Conditions for an energy difference from 2-RDM bounds: 8 electrons in 6 orbitals of the molecule BClH₂O (SMILES OBCl)

The molecule BClH₂O (SMILES OBCl). Bond lengths in Å: O–H4 0.96. We keep 8 electrons in 6 delocalized RHF/def2-SVP orbitals, named by their main parts, and freeze the other 24. Filled in the mean field: 1 = σ(O–H4) + sp(O), 2 = σ(O–H4) − sp(O), 3 = p(O), 4 = p(Cl). Empty: 5 = p(B), 6 = σ*(O–H4).

H = Σ h_pq E_pq + ½ Σ (pq|rs)(E_pq E_rs − δ_qr E_ps), where E_pq = a_p†a_q + b_p†b_q, and a and b annihilate up and down electrons. Our bounds are for this finite model, defined by these rounded integrals, with h_pq = h_qp, (pq|rs) = (qp|rs) = (rs|pq) and all others zero. Repulsion integrals under 8 were replaced by their mean field. All energies are in millihartree.
h11 = −4714, h22 = −4233, h33 = −3914, h44 = −2366, h55 = −2421, h66 = −3158, h12 = 66, h16 = −656, h26 = −222, h34 = 583, h35 = 503, h45 = −293
(11|11) = 853, (11|22) = 661, (11|33) = 584, (11|44) = 237, (11|55) = 332, (11|66) = 694, (22|22) = 748, (22|33) = 593, (22|44) = 243, (22|55) = 360, (22|66) = 553, (33|33) = 599, (33|44) = 275, (33|55) = 390, (33|66) = 488, (44|44) = 464, (44|55) = 294, (44|66) = 225, (55|55) = 464, (55|66) = 298, (66|66) = 683
(12|12) = 91, (13|13) = 60, (14|14) = 9, (15|15) = 14, (16|16) = 150, (23|23) = 35, (25|25) = 8, (26|26) = 58, (34|34) = 71, (35|35) = 69, (36|36) = 18, (45|45) = 32
(11|12) = 15, (11|16) = 132, (11|34) = −139, (11|35) = −124, (11|45) = 68, (22|12) = −57, (22|16) = 129, (22|26) = 63, (22|34) = −138, (22|35) = −110, (22|45) = 68, (33|12) = −20, (33|16) = 125, (33|26) = 52, (33|34) = −126, (33|35) = −94, (33|45) = 62, (44|16) = 19, (44|26) = 8, (44|34) = 61, (44|35) = −11, (44|45) = −50, (55|16) = 49, (55|26) = 31, (55|34) = −23, (55|35) = 34, (55|45) = 34, (66|12) = 54, (66|16) = 30, (66|26) = −25, (66|34) = −104, (66|35) = −90, (66|45) = 51
(12|16) = −37, (12|34) = 12, (12|35) = 14, (13|14) = −23, (13|15) = −28, (13|23) = −16, (13|25) = 10, (13|36) = 24, (13|46) = −9, (13|56) = −14, (14|15) = 11, (14|36) = −9, (15|23) = 9, (15|36) = −12, (16|26) = 55, (16|34) = −44, (16|35) = −45, (16|45) = 22, (23|24) = −13, (23|25) = −14, (26|34) = −17, (26|35) = −10, (26|45) = 8, (34|35) = 42, (34|45) = −38, (35|45) = −9, (36|56) = −9

Let Δ be the energy of the lowest doublet with 7 electrons less that of the lowest singlet with 8, which is an ionization energy within these orbitals. The difference of two lower bounds only estimates Δ. A rigorous window takes each lower bound against the other state's upper bound, so its width is the sum of the two gaps. Which conditions narrow it? The variational 2-RDM (two-electron reduced density matrix) lower bound, or bootstrap, is a semidefinite program. Its unknowns are the one- and two-body moments (expectation values), and it minimizes ⟨H⟩ under conditions that the true state meets. The moments that it finds, the minimizer, need not be those of any state. They can be taken real, and averaged over spin rotations and the changes of orbitals' signs that leave H unchanged. For an open shell, averaging over rotations makes the program smaller but the bound weaker. We start with the sum rules ⟨N⟩ = 8, ⟨E_pq N⟩ = 8⟨E_pq⟩ and ⟨S²⟩ = 0 for the singlet, or ⟨N⟩ = 7, ⟨E_pq N⟩ = 7⟨E_pq⟩ and ⟨S²⟩ = ¾ for the doublet, and with ⟨O†O⟩ ≥ 0 for every O that removes two electrons (the P condition), adds two (Q) or moves one (G). At each step we try further conditions, going on to larger ones, up to a limit, if none gains much. We shortlist them by their results, and from that list keep for both states the cheapest that narrows the window at least half as much as the best. Where a cost differs between the states we give the larger.

For orbital 1, say, α1 = a1†a1, β1 = b1†b1, α1′ = 1 − α1, n1 = E11, m1 = 2 − n1, q1 = n1 − 1, S1 is its spin, and z1, s1 and d1 project on zero, single and double occupation. Numbers are computed in floating point unless they are called proved. Proved bounds are rounded outwards. Unproved energies and gains can be off by 1 in their last digit, as we round them so that they add up. Working uses the printed numbers, an expectation value given without working uses the unrounded moments, and a 0 may be a small number rounded.

The upper bounds come from trial states. Their main configurations are given as the number of electrons in each orbital, with their weights rounded down.
With 8 electrons, the lowest singlet eigenvector is at −17975.363, with 222200 98.4%, 022202 0.40%, 220220 0.33%, 112202 0.19%, 121211 0.18%, 202202 0.12%.
With 7 electrons, the lowest doublet eigenvector is at −17518.782, with 222100 94.2%, 221200 1.5%, 221110 1.3%, 222010 0.63%, 220120 0.56%, 220210 0.43%.
They put Δ at 456.581.

Step 1. P, Q and G leave gaps of 0.709 and 4.625. So the difference of the two lower bounds has an error of −3.916, and the window on Δ has width 5.334.

We look at the singlet. We show a few of the moments, rounded, in units of 10⁻⁵. We mostly pick ones that differ a lot from the trial state's, or that a test below depends on.
moment | meaning | trial state | minimizer
n5 | electrons in p(B) | 1219 | 1380
m1n6 | holes in orbital 1 times electrons in σ*(O–H4) | 2282 | 2384
m2n5 | holes in orbital 2 times electrons in p(B) | 43 | 228
m4n6 | holes in p(Cl) times electrons in σ*(O–H4) | 80 | 294
n5n6 | electrons in p(B) times electrons in σ*(O–H4) | 303 | 730
E53² | a pair from p(O) to p(B) | −11482 | −12097
E61² | a pair from orbital 1 to σ*(O–H4) | −12691 | −13040
Against the trial state, the minimizer changes the terms of H that move no electrons by +1.30. Among the others, it saves most on moving a pair from orbital 1 to σ*(O–H4) (−0.52), then a pair from p(O) to p(B) (−0.42), then a pair from p(Cl) to p(B) (−0.30).
With K = n5 + n6 electrons excited, ⟨K(K − 1)⟩/⟨K⟩ would be 1 for double excitations alone. It is 0.98 in the trial state and 1.25 in the minimizer, whose excitations come in larger bunches.

To find the numbered tests, we scan thousands of simple inequalities at the minimizer, and pick a few that it breaks, favouring short ones with a large estimated gain.

(1) An odd number of electrons in orbitals 1, 2, 5 and 6 leaves a net spin. With Y = m1 + m2 + n5 − n6 − 1 and T = S1 + S2 + S5 + S6, Y + 2Tz is odd, so its square is at least 1, and averaging over rotations gives 3Y² + 4T² ≥ 3.
⟨Y²⟩ = ⟨1 − m1 − m2 − n5 + 3 n6 + 2 z1 + 2 z2 + 2 d5 + 2 d6 + 2 m1m2 + 2 m1n5 − 2 m1n6 + 2 m2n5 − 2 m2n6 − 2 n5n6⟩ = 100000 − 1297 − 505 − 1380 + 3(1793) + 2(433) + 2(138) + 2(480) + 2(777) + 2(224) + 2(466) − 2(2384) + 2(228) − 2(965) − 2(730) = 99531
⟨T²⟩ = ⟨¾ s1 + ¾ s2 + ¾ s5 + ¾ s6 + 2 S1·S2 + 2 S1·S5 + 2 S1·S6 + 2 S2·S5 + 2 S2·S6 + 2 S5·S6⟩ = ¾(431) + ¾(229) + ¾(420) + ¾(240) + 2(−144) + 2(38) + 2(−155) + 2(−3) + 2(−21) + 2(−79) = 262
⟨3Y² + 4T² − 3⟩ = 3(99531) + 4(262) − 300000 = −359, which is impossible. The trial state gives 294. Mixing in 359/653 ≈ 55% of the trial state would repair it, so alone it can close at most that much of the gap.

We look at the doublet. The unit is now 10⁻⁴.
moment | meaning | trial state | minimizer
q4 | excess electrons in p(Cl) | 157 | 296
s4 | p(Cl) singly occupied | 9712 | 9579
n5n6 | electrons in p(B) times electrons in σ*(O–H4) | 31 | 216
S3·S6 | spin correlation of p(O) and σ*(O–H4) | 10 | 37
E53² | a pair from p(O) to p(B) | −1474 | −1786
Against the trial state, the minimizer changes the terms of H that move no electrons by +5.25. Among the others, it saves most on moving a pair from p(O) to p(B) (−2.16), then two electrons from orbital 1 and p(O) to p(B) and σ*(O–H4) (−1.61), then a pair from orbital 1 to σ*(O–H4) (−1.46).

(2) The spin of p(O) can couple to σ*(O–H4) only while that holds one electron, and S3·S6 is −¾ in a singlet and ¼ in a triplet. So S3·S6 ≤ ¼ s6.
⟨¼ s6 − S3·S6⟩ = ¼(55) − 37 = −23.25, which is impossible. The trial state gives 6.1.

(3) An odd number of electrons in orbitals 1, 2, 5 and 6 leaves a net spin. With Y = m1 + m2 + n5 − n6 − 1 and T = S1 + S2 − S5 + S6, Y + 2Tz is odd, so 3Y² + 4T² ≥ 3.
⟨Y²⟩ = ⟨1 − m1 − m2 − n5 + 3 n6 + 2 z1 + 2 z2 + 2 d5 + 2 d6 + 2 m1m2 + 2 m1n5 − 2 m1n6 + 2 m2n5 − 2 m2n6 − 2 n5n6⟩ = 10000 − 158 − 81 − 418 + 3(219) + 2(50) + 2(21) + 2(117) + 2(82) + 2(35) + 2(86) − 2(268) + 2(27) − 2(126) − 2(216) = 9616
⟨T²⟩ = ⟨¾ s1 + ¾ s2 + ¾ s5 + ¾ s6 + 2 S1·S2 − 2 S1·S5 + 2 S1·S6 − 2 S2·S5 + 2 S2·S6 − 2 S5·S6⟩ = ¾(59) + ¾(39) + ¾(184) + ¾(55) + 2(−9) − 2(12) + 2(−31) − 2(3) + 2(−12) − 2(−17) ≈ 153
⟨3Y² + 4T² − 3⟩ = 3(9616) + 4(153) − 30000 = −540, which is impossible. The trial state gives 104. So alone it can close at most 540/644 ≈ 84% of the gap.

Erdahl's T1 condition is ⟨O†O + OO†⟩ ≥ 0 for any sum O of products of three annihilators. The three-body terms cancel. T2 is like T1, but for products of a creator followed by two annihilators. Braces limit O to some orbitals. Three sets in braces give the orbitals for each of O's three factors. Doublet or quartet limits O to that spin. We can ask that a few orbitals have a positive reduced density matrix, with only the electron numbers and spins that the other orbitals can complete. Its higher moments are new unknowns, shared with any other condition on those orbitals.
A condition's cost is its number of Lagrange multipliers: one for an equation or inequality, and r(r + 1)/2 for each spin block with r rows, which makes 2034 for P, Q and G. Its gain is the rise in the bound when we add it and solve again.
To search for good orbitals for a type of condition, we estimate the gains of many choices for one state, solve with up to three of the most promising, and list the best for that state. Other candidates may just take the orbitals of a numbered test. In all we solve with 14 conditions, and list 9.
condition | cost | singlet's gain | doublet's gain | error | width
(1) alone | 1 | 0.019 | 0.382 | −3.553 | 4.933
(3) alone | 1 | 0.000 | 0.389 | −3.527 | 4.945
density matrix of {3,6} | 15 | 0.002 | 0.119 | −3.799 | 5.213
doublet T1 on {4}{3,5}{3,4,5} | 21 | 0.007 | 1.424 | −2.499 | 3.903
(2) for every choice of orbitals | 30 | 0.002 | 0.200 | −3.718 | 5.132
T1 on {1,3,4,5} | 220 | 0.030 | 1.920 | −2.026 | 3.384
density matrices of {1,2,6}, {3,4,5} and {3,5,6} | 312 | 0.178 | 2.241 | −1.853 | 2.915
density matrices of {1,4,6}, {3,4,5} and {4,5,6} | 312 | 0.057 | 1.910 | −2.063 | 3.367
quartet T2 on {5,6}†{1,3,4,5,6}{2,3,4,5,6} | 465 | 0.094 | 1.441 | −2.569 | 3.799
We keep doublet T1 on {4}{3,5}{3,4,5}, and the gaps become 0.702 and 3.201.

Step 2. The doublet has the larger gap.
moment | meaning | trial state | minimizer
q4 | excess electrons in p(Cl) | 157 | 268
s4 | p(Cl) singly occupied | 9712 | 9611
m1n6 | holes in orbital 1 times electrons in σ*(O–H4) | 228 | 264
S1·S4 | spin correlation of orbital 1 and p(Cl) | −1 | 26
E53 | an electron from p(O) to p(B) | 911 | 929

The negative eigenvalues of the whole T1 matrix, over spin orbitals, add up to −623 in those units, with most weight on products of the orbitals 345 (14%), 146 (13%), 135 (10%) and 446 (7%). Those of T2 add up to −2220, led by 6†35 (6%), 5†45 (4%), 5†46 (4%) and 6†36 (4%).

(4) The spin of p(Cl) can couple to orbital 1 only while that holds one electron. So S1·S4 ≤ ¼ s1.
⟨¼ s1 − S1·S4⟩ = ¼(64) − 26 = −10, which is impossible. The trial state gives 17.5.

(5) An odd number of electrons in orbitals 1, 2, 4 and 6 leaves a net spin. With Y = m1 + m2 − q4 − n6 and T = S1 + S2 − S4 + S6, Y + 2Tz is odd, so 3Y² + 4T² ≥ 3.
⟨Y²⟩ = ⟨1 + m1 + m2 + n6 + 2 z1 + 2 z2 − s4 + 2 d6 + 2 m1m2 − 2 m1q4 − 2 m1n6 − 2 m2q4 − 2 m2n6 + 2 q4n6⟩ = 10000 + 157 + 77 + 208 + 2(46) + 2(19) − 9611 + 2(77) + 2(38) − 2(18) − 2(264) − 2(30) − 2(120) + 2(0) = 327
⟨T²⟩ = ⟨¾ s1 + ¾ s2 + ¾ s4 + ¾ s6 + 2 S1·S2 − 2 S1·S4 + 2 S1·S6 − 2 S2·S4 + 2 S2·S6 − 2 S4·S6⟩ = ¾(64) + ¾(38) + ¾(9611) + ¾(54) + 2(−7) − 2(26) + 2(−33) − 2(7) + 2(−14) − 2(20) ≈ 7111
⟨3Y² + 4T² − 3⟩ = 3(327) + 4(7111) − 30000 = −575, which is impossible. The trial state gives 58.

We solve with 11 conditions, and list 7.
condition | cost | singlet's gain | doublet's gain | error | width
(5) alone | 1 | 0.003 | 0.266 | −2.236 | 3.634
density matrix of {1,4} | 15 | 0.000 | 0.012 | −2.487 | 3.891
(4) for every choice of orbitals | 30 | 0.000 | 0.064 | −2.435 | 3.839
T1 on {4}{5,6}{1,2,3} | 99 | 0.000 | 0.553 | −1.946 | 3.350
doublet T1 on {6}{1,2,3}{1,3,4} | 105 | 0.030 | 0.665 | −1.864 | 3.208
T1 on {1,3,4,5} | 220 | 0.023 | 0.496 | −2.026 | 3.384
density matrices of {1,2,6}, {1,4,6} and {3,4,5} | 312 | 0.069 | 0.750 | −1.818 | 3.084
We keep T1 on {4}{5,6}{1,2,3}, and the gaps become 0.702 and 2.648.

Step 3. The doublet has the larger gap.
moment | meaning | trial state | minimizer
d6 | σ*(O–H4) doubly occupied | 64 | 75
q4 | excess electrons in p(Cl) | 157 | 229
m1n6 | holes in orbital 1 times electrons in σ*(O–H4) | 228 | 260
n5n6 | electrons in p(B) times electrons in σ*(O–H4) | 31 | 147
E53 | an electron from p(O) to p(B) | 911 | 914

(6) W = 2 S1·S6 − 3 S3·S6 vanishes unless σ*(O–H4) has an unpaired electron. If only orbital 1 has one too, W ≥ −3/2, and if only 3 has, W ≥ −¾. If both have, W is −¼ in the quartet and ¼ ± ½√19 in the doublets. So, rounding down, W ≥ −2 s6.
⟨2 s6 + 2 S1·S6 − 3 S3·S6⟩ = 2(51) + 2(−31) − 3(21) = −23, which is impossible. The trial state gives 32. So alone it can close at most 23/55 ≈ 42% of the gap.

(7) This tests the amplitude for moving an electron from orbital 1 to orbital 2 with the T1 operators u = a1b1a6, v = b1a2a6 and w = a3b3a6, writing (u,v) for ⟨u†v + vu†⟩.
(u,u) = ⟨α1β1α6 + α1′β1′α6′⟩ = ⟨½ n6 + z1 − ½ m1n6⟩ = ½(201) + 47 − ½(260) = 17.5
(v,v) = ⟨β1α2α6 + β1′α2′α6′⟩ = ⟨½ n6 + ¼ m1m2 − ¼ m1n6 − ¼ m2n6 − ⅓ S1·S2 − ⅓ S1·S6 + ⅓ S2·S6⟩ = ½(201) + ¼(38) − ¼(260) − ¼(120) − ⅓(−5) − ⅓(−31) + ⅓(−14) ≈ 22.3
(w,w) = ⟨α3β3α6 + α3′β3′α6′⟩ = ⟨½ n6 + z3 − ½ m3n6⟩ = ½(201) + 106 − ½(126) = 143.5
(u,v) = ⟨a2†a1β1′ − a2†a1α6⟩ = ⟨½ E21m1 − ⅙ E21n6 + ⅙ E61E26⟩ = ½(−32) − ⅙(−134) + ⅙(102) ≈ 23.3
(u,w) = ⟨a3†b3†b1a1⟩ = ⟨½ E31²⟩ = ½(61) = 30.5
(v,w) = ⟨−a3†b3†b1a2⟩ = ⟨−½ E31E32⟩ = −½(5) = −2.5
For O = 5u − 4v − w, (O,O) = 25(17.5) + 16(22.3) + 143.5 − 40(23.3) − 10(30.5) + 8(−2.5) ≈ −319, which is impossible. The trial state gives 156. So alone it can close at most 319/475 ≈ 67% of the gap.

T2′ extends T2 by letting each of its two squares add its own single annihilators, on any of the same orbitals, to O.
We solve with 22 conditions, and list 10. From a long list like this one we also drop some at random, but never the best of all for that state.
condition | cost | singlet's gain | doublet's gain | error | width
(6) alone | 1 | 0.001 | 0.013 | −1.934 | 3.336
(7) alone | 1 | 0.000 | 0.164 | −1.782 | 3.186
T1 on {1,2,6} | 37 | 0.009 | 0.240 | −1.715 | 3.101
T1 on {6}{1,3}{1,2,3} | 42 | 0.026 | 0.303 | −1.669 | 3.021
density matrix of {1,2,6} | 104 | 0.030 | 0.334 | −1.642 | 2.986
density matrix of {1,3,6} | 104 | 0.097 | 0.311 | −1.732 | 2.942
T1 on {1,2,3,6} | 220 | 0.043 | 0.535 | −1.454 | 2.772
T2′ on {1,2,6}†{3,5}{3,4,5} | 711 | 0.032 | 0.400 | −1.578 | 2.918
T1 on {1,2,3,5,6} | 875 | 0.083 | 0.890 | −1.139 | 2.377
T1 on {5,6}{1,3,5,6}{1,2,3,4,6} | 1008 | 0.086 | 0.857 | −1.175 | 2.407
We keep T1 on {1,2,3,6}, and the gaps become 0.659 and 2.113.

Step 4. The doublet has the larger gap.
moment | meaning | trial state | minimizer
q4 | excess electrons in p(Cl) | 157 | 204
m1n6 | holes in orbital 1 times electrons in σ*(O–H4) | 228 | 254
m3n5 | holes in p(O) times electrons in p(B) | 476 | 517
n5n6 | electrons in p(B) times electrons in σ*(O–H4) | 31 | 123
E51E63 | electrons from orbital 1 to p(B) and from p(O) to σ*(O–H4) | −77 | 83

(8) An odd number of electrons in orbitals 1, 2, 4 and 6 leaves a net spin. With Y = m1 + m2 − q4 − n6 and T = S1 + S2 + S4 + S6, Y + 2Tz is odd, so 3Y² + 4T² ≥ 3.
⟨Y²⟩ = ⟨1 + m1 + m2 + n6 + 2 z1 + 2 z2 − s4 + 2 d6 + 2 m1m2 − 2 m1q4 − 2 m1n6 − 2 m2q4 − 2 m2n6 + 2 q4n6⟩ = 300
⟨T²⟩ = ⟨¾ s1 + ¾ s2 + ¾ s4 + ¾ s6 + 2 S1·S2 + 2 S1·S4 + 2 S1·S6 + 2 S2·S4 + 2 S2·S6 + 2 S4·S6⟩ = 7265
⟨3Y² + 4T² − 3⟩ = 3(300) + 4(7265) − 30000 = −40, which is impossible. The trial state gives 58. So alone it can close at most 40/98 ≈ 41% of the gap.

(9) This tests the amplitude for moving an electron from p(O) to p(Cl) with the T1 operators u = a3b3a5, v = a3a4b5 and w = a1b1a5.
(u,u) = ⟨α3β3α5 + α3′β3′α5′⟩ = ⟨½ n5 + z3 − ½ m3n5⟩ = ½(396) + 106 − ½(517) = 45.5
(v,v) = ⟨α3α4β5 + α3′α4′β5′⟩ = ⟨¼ m3 + ¼ n5 − ¼ m3q4 − ¼ m3n5 + ¼ q4n5 + ⅓ S3·S4 − ⅓ S3·S5 − ⅓ S4·S5⟩ = ¼(595) + ¼(396) − ¼(288) − ¼(517) + ¼(−13) + ⅓(24) − ⅓(−39) − ⅓(−114) ≈ 102
(w,w) = ⟨α1β1α5 + α1′β1′α5′⟩ = ⟨½ n5 + z1 − ½ m1n5⟩ = ½(396) + 45 − ½(80) = 203
(u,v) = ⟨−a4†b5†b3a5⟩ = ⟨−⅙ E43n5 − ⅓ E53E45⟩ = −⅙(−22) − ⅓(−208) = 73
(u,w) = ⟨a3†b3†b1a1⟩ = ⟨½ E31²⟩ = ½(46) = 23
(v,w) = 0
For O = 7u − 5v − w, (O,O) = 49(45.5) + 25(102) + 203 − 70(73) − 14(23) + 10(0) = −449.5, which is impossible. The trial state gives 266. So alone it can close at most 449.5/715.5 ≈ 63% of the gap.

We solve with 15 conditions, and list 8.
condition | cost | singlet's gain | doublet's gain | error | width
(9) alone | 1 | 0.000 | 0.066 | −1.388 | 2.706
(8) alone | 1 | 0.000 | 0.013 | −1.441 | 2.759
T1 on {3,4,5,6} | 220 | 0.058 | 0.178 | −1.334 | 2.536
density matrix of {1,3,5,6} | 846 | 0.357 | 0.615 | −1.196 | 1.800
density matrix of {1,3,4,5} | 846 | 0.225 | 0.515 | −1.164 | 2.032
density matrix of {1,2,3,6} | 846 | 0.177 | 0.729 | −0.902 | 1.866
T1 on {3,5}{1,3,4,6}{2,3,5,6} | 885 | 0.015 | 0.484 | −0.985 | 2.273
doublet T1 on {2,3,5}{3,5,6}{1,3,4,6} | 990 | 0.016 | 0.495 | −0.975 | 2.261
We keep the density matrix of {1,3,5,6}, and the gaps become 0.302 and 1.498.

Step 5. The doublet has the larger gap.
moment | meaning | trial state | minimizer
m2n5 | holes in orbital 2 times electrons in p(B) | 5 | 42
m3n5 | holes in p(O) times electrons in p(B) | 476 | 501
n5n6 | electrons in p(B) times electrons in σ*(O–H4) | 31 | 88
E43n5 | an electron from p(O) to p(Cl), times electrons in p(B) | −7 | −22
E61E53 | electrons from orbital 1 to σ*(O–H4) and from p(O) to p(B) | 788 | 866

(10) This tests the amplitude for moving an electron from p(O) to p(Cl) with the T1 operators u = a3b3a5, v = a3b4a5 and w = a1a5b6.
(u,u) = ⟨α3β3α5 + α3′β3′α5′⟩ = ⟨½ n5 + z3 − ½ m3n5⟩ = 51
(v,v) = ⟨α3β4α5 + α3′β4′α5′⟩ = ⟨¼ m3 + ¼ n5 − ¼ m3q4 − ¼ m3n5 + ¼ q4n5 − ⅓ S3·S4 + ⅓ S3·S5 − ⅓ S4·S5⟩ = 52
(w,w) = ⟨α1α5β6 + α1′α5′β6′⟩ = ⟨½ m1 − ¼ m1n5 − ¼ m1n6 + ¼ n5n6 + ⅓ S1·S5 − ⅓ S1·S6 − ⅓ S5·S6⟩ = 41
(u,v) = ⟨−b4†b3α3′ + b4†b3α5⟩ = ⟨−½ E43m3 + ⅓ E43n5 + ⅙ E53E45⟩ = −55
(u,w) = ⟨−a1†b6†b3a3⟩ = ⟨−½ E13E63⟩ = −2
(v,w) = ⟨−a1†b6†b4a3⟩ = ⟨−⅓ E13E64 − ⅙ E63E14⟩ = −12
For O = 3u + 3v + w, (O,O) = 9(51) + 9(52) + 41 + 18(−55) + 6(−2) + 6(−12) = −106, which is impossible. The trial state gives 45. So alone it can close at most 106/151 ≈ 70% of the gap.

We solve with 17 conditions, and list 10.
condition | cost | singlet's gain | doublet's gain | error | width
(10) alone | 1 | 0.000 | 0.013 | −1.183 | 1.787
(10) with any coefficients | 6 | 0.000 | 0.013 | −1.183 | 1.787
density matrix of {3,4,5} | 104 | 0.030 | 0.186 | −1.040 | 1.584
density matrices of {1,2,5}, {1,2,6} and {3,4,5} | 312 | 0.109 | 0.280 | −1.025 | 1.411
T2′ on {3,4,5} | 606 | 0.002 | 0.063 | −1.135 | 1.735
T1 on {1,3,4,5,6} | 875 | 0.020 | 0.211 | −1.005 | 1.569
T1 on {5,6}{3,4,5,6}{1,2,3,4,6} | 1008 | 0.000 | 0.317 | −0.879 | 1.483
density matrices of {2,3,4,5} and {3,4,5,6} | 1692 | 0.144 | 0.587 | −0.753 | 1.069
all of T1 | 2695 | 0.127 | 0.673 | −0.650 | 1.000
T2′ on {2,3,5,6}†{1,6}{1,2,3,5} | 2891 | 0.013 | 0.177 | −1.032 | 1.610
We keep the density matrices of {2,3,4,5} and {3,4,5,6}, and the gaps become 0.158 and 0.911.

Step 6. The doublet has the larger gap.
moment | meaning | trial state | minimizer
q4 | excess electrons in p(Cl) | 157 | 183
s4 | p(Cl) singly occupied | 9712 | 9691
m2n6 | holes in orbital 2 times electrons in σ*(O–H4) | 87 | 104
m3n6 | holes in p(O) times electrons in σ*(O–H4) | 60 | 70
E62² | a pair from orbital 2 to σ*(O–H4) | −628 | −738

(11) An odd number of electrons in orbitals 1, 2, 3 and 6 leaves a net spin. With Y = m1 + m2 + m3 − n6 − 1 and T = S1 + S2 + S3 + S6, Y + 2Tz is odd, so 3Y² + 4T² ≥ 3.
⟨Y²⟩ = ⟨1 − m1 − m2 − m3 + 3 n6 + 2 z1 + 2 z2 + 2 z3 + 2 d6 + 2 m1m2 + 2 m1m3 − 2 m1n6 + 2 m2m3 − 2 m2n6 − 2 m3n6⟩ = 10000 − 146 − 61 − 564 + 3(196) + 2(41) + 2(15) + 2(105) + 2(68) + 2(25) + 2(51) − 2(237) + 2(16) − 2(104) − 2(70) = 9637
⟨T²⟩ = ⟨¾ s1 + ¾ s2 + ¾ s3 + ¾ s6 + 2 S1·S2 + 2 S1·S3 + 2 S1·S6 + 2 S2·S3 + 2 S2·S6 + 2 S3·S6⟩ = ¾(65) + ¾(32) + ¾(354) + ¾(60) + 2(−9) + 2(−18) + 2(−33) + 2(1) + 2(−13) + 2(10) ≈ 259
⟨3Y² + 4T² − 3⟩ = 3(9637) + 4(259) − 30000 = −53, which is impossible. The trial state gives 0.5.

We solve with 14 conditions, and list 10.
condition | cost | singlet's gain | doublet's gain | error | width
(11) alone | 1 | 0.000 | 0.095 | −0.658 | 0.974
density matrices of {1,2,3}, {1,2,4} and {1,2,6} | 312 | 0.016 | 0.119 | −0.650 | 0.934
density matrices of {1,2,3}, {1,2,4}, {1,2,5} and {1,2,6} | 416 | 0.019 | 0.119 | −0.653 | 0.931
T1 on {1,6}{1,2,3}{1,2,4,5,6} | 846 | 0.002 | 0.109 | −0.646 | 0.958
density matrix of {1,2,3,6} | 846 | 0.035 | 0.366 | −0.422 | 0.668
doublet T1 | 2485 | 0.027 | 0.204 | −0.576 | 0.838
all of T1 | 2695 | 0.027 | 0.215 | −0.565 | 0.827
quartet T2 on {1,2,3,5,6}†{1,3,4,5,6}{2,3,4,5,6} | 2850 | 0.042 | 0.219 | −0.576 | 0.808
quartet T2 | 4095 | 0.050 | 0.256 | −0.547 | 0.763
T2′ on {2,3,4,5,6}†{1,6}{1,2,3,4,6} | 4908 | 0.008 | 0.226 | −0.535 | 0.835
We keep the density matrix of {1,2,3,6}, and the gaps become 0.123 and 0.545.

For comparison, P, Q and G would leave 0.359 and 1.006 with all of T1 at a cost of 2695, or 0.007 and 0.139 with all of T2′ at a cost of 30201.

For the member of the multiplet with Sz = S, which S₊ annihilates, instead of the average over rotations, P, Q and G alone would cost 5772 and leave an energy gap of 1.556 for the doublet.

For the conditions that we kept, the Lagrange multipliers write H as a constant plus terms with nonnegative expectation values (a sum-of-squares certificate, too long to print). Rounding them and the trial states, checking in exact arithmetic and rounding the result outwards proves −17975.487 ≤ E(singlet) ≤ −17975.363 and −17519.328 ≤ E(doublet) ≤ −17518.782.
So 456.035 ≤ Δ ≤ 456.705.